Mean-field theory and entanglement in the XY model on two triangles that share a side

Each site has a spin ½ with Pauli matrices X, Y, Z, and a string is a product of these. Is the lowest energy of a product of single-site states also a lower bound on the lowest eigenvalue E₀?
  (a) H = −2X₁X₂ − 2X₁X₃ − X₂X₃ − 2X₂X₄ − 2X₃X₄ − 2Y₁Y₂ − 2Y₁Y₃ − Y₂Y₃ − 2Y₂Y₄ − 2Y₃Y₄
  (b) H = −3X₁X₂ − 3X₁X₃ − 3X₂X₃ − 3X₂X₄ − 3X₃X₄ − Y₁Y₂ − Y₁Y₃ − 2Y₂Y₃ − Y₂Y₄ − Y₃Y₄

Bounds are rounded outwards (lower ones down, upper ones up). Percentages come from the rounded numbers as printed.

(a) Such a product, with Bloch vectors (xᵢ, yᵢ, zᵢ), has the energy E = −2x₁x₂ − 2x₁x₃ − x₂x₃ − 2x₂x₄ − 2x₃x₄ − 2y₁y₂ − 2y₁y₃ − y₂y₃ − 2y₂y₄ − 2y₃y₄. Each vector has length at most 1, so with one Lagrange multiplier for each site,
  L = 4(x₁² + y₁²) + 5(x₂² + y₂²) + 5(x₃² + y₃²) + 4(x₄² + y₄²) ≤ 18,
and completing the squares gives
  2E + L = (2x₁ − x₂ − x₃)² + (2x₂ − x₃ − x₄)² + 3(x₃ − x₄)² + (2y₁ − y₂ − y₃)² + (2y₂ − y₃ − y₄)² + 3(y₃ − y₄)².
So every product of single-site states, and every mixture of them, has E ≥ −9.

Now allow entanglement, and start from the state with X₁X₂ = Y₁Y₂ = X₃X₄ = Y₃Y₄ = 1. With c = cos θ and s = sin θ, U = exp(iθG/2) has U†PU = cP + i·sPG if P anticommutes with G. Apply U in turn for
  G = Y₂X₃Z₄, c₁ = 3/5, s₁ = −4/5
  G = Y₁Z₂X₄, c₂ = 21/29, s₂ = 20/29
Only products of the fixed strings have nonzero means in the starting state, so ⟨X₁X₂⟩ = ⟨X₃X₄⟩ = c₁ = 3/5, ⟨X₁X₃⟩ = ⟨X₂X₄⟩ = s₂ = 20/29, ⟨X₂X₃⟩ = c₁s₂ = 12/29, ⟨Y₁Y₂⟩ = ⟨Y₃Y₄⟩ = c₂ = 21/29, ⟨Y₁Y₃⟩ = ⟨Y₂Y₄⟩ = −s₁ = 4/5, ⟨Y₂Y₃⟩ = −s₁c₂ = 84/145. This gives ⟨H⟩ = −2·(3/5) − 2·(20/29) − 12/29 − 2·(20/29) − 2·(3/5) − 2·(21/29) − 2·(4/5) − 84/145 − 2·(4/5) − 2·(21/29) = −1776/145 ≤ −12.2482. That is 36% deeper than the bound on products. So mean-field theory gives no lower bound, and every ground state is entangled.

On any set of mutually anticommuting strings P, Σ⟨P⟩² ≤ 1, because the operator Σ⟨P⟩P has the mean Σ⟨P⟩² and squares to that same number. These inequalities can be added with weights. The weighted sets
  2 × {X₁X₃, Y₁Y₂}
  1 × {X₁X₂, Y₁Y₃}
  1 × {X₂X₃, Y₁Y₃}
  1 × {X₁X₂, Y₂Y₃}
  2 × {X₃X₄, Y₂Y₄}
  2 × {X₂X₄, Y₃Y₄}
add up to 2⟨X₁X₂⟩² + 2⟨X₁X₃⟩² + ⟨X₂X₃⟩² + 2⟨X₂X₄⟩² + 2⟨X₃X₄⟩² + 2⟨Y₁Y₂⟩² + 2⟨Y₁Y₃⟩² + ⟨Y₂Y₃⟩² + 2⟨Y₂Y₄⟩² + 2⟨Y₃Y₄⟩² ≤ 9. By Cauchy–Schwarz, with each squared coupling divided by its coefficient in that sum,
  ⟨H⟩² ≤ 9·(4/2 + 4/2 + 1 + 4/2 + 4/2 + 4/2 + 4/2 + 1 + 4/2 + 4/2) = 162,
so all states have ⟨H⟩ ≥ −9√2 ≥ −12.7280.

Hence −12.7280 ≤ E₀ ≤ −12.2482, a gap of 3.9% of the trial energy's depth below the spectrum's mean (at 0). Numerically (uncertified) E₀ ≈ −12.3578, so the lower bound has 77% of the slack.

(b) Here E = −3x₁x₂ − 3x₁x₃ − 3x₂x₃ − 3x₂x₄ − 3x₃x₄ − y₁y₂ − y₁y₃ − 2y₂y₃ − y₂y₄ − y₃y₄. With
  L = 6(x₁² + y₁²) + 9(x₂² + y₂²) + 9(x₃² + y₃²) + 6(x₄² + y₄²) ≤ 30,
we have
  2E + L = (3/2)(2x₁ − x₂ − x₃)² + (3/2)(−x₂ − x₃ + 2x₄)² + 6(x₂ − x₃)² + (1/6)(6y₁ − y₂ − y₃)² + (1/6)(−y₂ − y₃ + 6y₄)² + (1/78)(26y₂ − 7y₃)² + (209/26)y₃².
So every product of single-site states has E ≥ −15.

Now allow entanglement, and take these blocks side by side (unnormalized, with Z = 1 on ↑):
  2|↑↑↑⟩ − 3|↑↑↓⟩ − 3|↑↓↑⟩ + 3|↑↓↓⟩ − 3|↓↑↑⟩ + 3|↓↑↓⟩ + 3|↓↓↑⟩ − 2|↓↓↓⟩ on sites 1, 2 and 3, with ⟨X₂⟩ = ⟨X₃⟩ = −30/31, ⟨Y₂⟩ = ⟨Y₃⟩ = 0, ⟨X₁X₂⟩ = ⟨X₁X₃⟩ = ⟨X₂X₃⟩ = 30/31, ⟨Y₁Y₂⟩ = ⟨Y₁Y₃⟩ = ⟨Y₂Y₃⟩ = 6/31
  |↑⟩ − |↓⟩ on site 4, with ⟨X₄⟩ = −1, ⟨Y₄⟩ = 0
A term's mean is the product of its parts' means in the blocks. This gives ⟨H⟩ = −3·(30/31) − 3·(30/31) − 3·(30/31) − 3·(−30/31)·(−1) − 3·(−30/31)·(−1) − 6/31 − 6/31 − 2·(6/31) = −474/31 ≤ −15.2903. That is 1.9% deeper than the bound on products, so the ground state is entangled.

The weighted sets
  3 × {X₁X₃, Y₁Y₂}
  1 × {X₂X₃, Y₁Y₂}
  4 × {X₂X₃, Y₁Y₃}
  5 × {X₁X₂, Y₂Y₃}
  2 × {X₁X₃, Y₂Y₃}
  1 × {X₂X₄, Y₂Y₃}
  1 × {X₃X₄, Y₂Y₃}
  4 × {X₃X₄, Y₂Y₄}
  4 × {X₂X₄, Y₃Y₄}
add up to 5⟨X₁X₂⟩² + 5⟨X₁X₃⟩² + 5⟨X₂X₃⟩² + 5⟨X₂X₄⟩² + 5⟨X₃X₄⟩² + 4⟨Y₁Y₂⟩² + 4⟨Y₁Y₃⟩² + 9⟨Y₂Y₃⟩² + 4⟨Y₂Y₄⟩² + 4⟨Y₃Y₄⟩² ≤ 25. By Cauchy–Schwarz,
  ⟨H⟩² ≤ 25·(9/5 + 9/5 + 9/5 + 9/5 + 9/5 + 1/4 + 1/4 + 4/9 + 1/4 + 1/4) = 2350/9,
so all states have ⟨H⟩ ≥ −5√94/3 ≥ −16.1590.

Hence −16.1590 ≤ E₀ ≤ −15.2903, a gap of 5.7% of the trial energy's depth below the spectrum's mean (at 0). Numerically E₀ ≈ −15.7314, so the upper bound has 51% of the slack.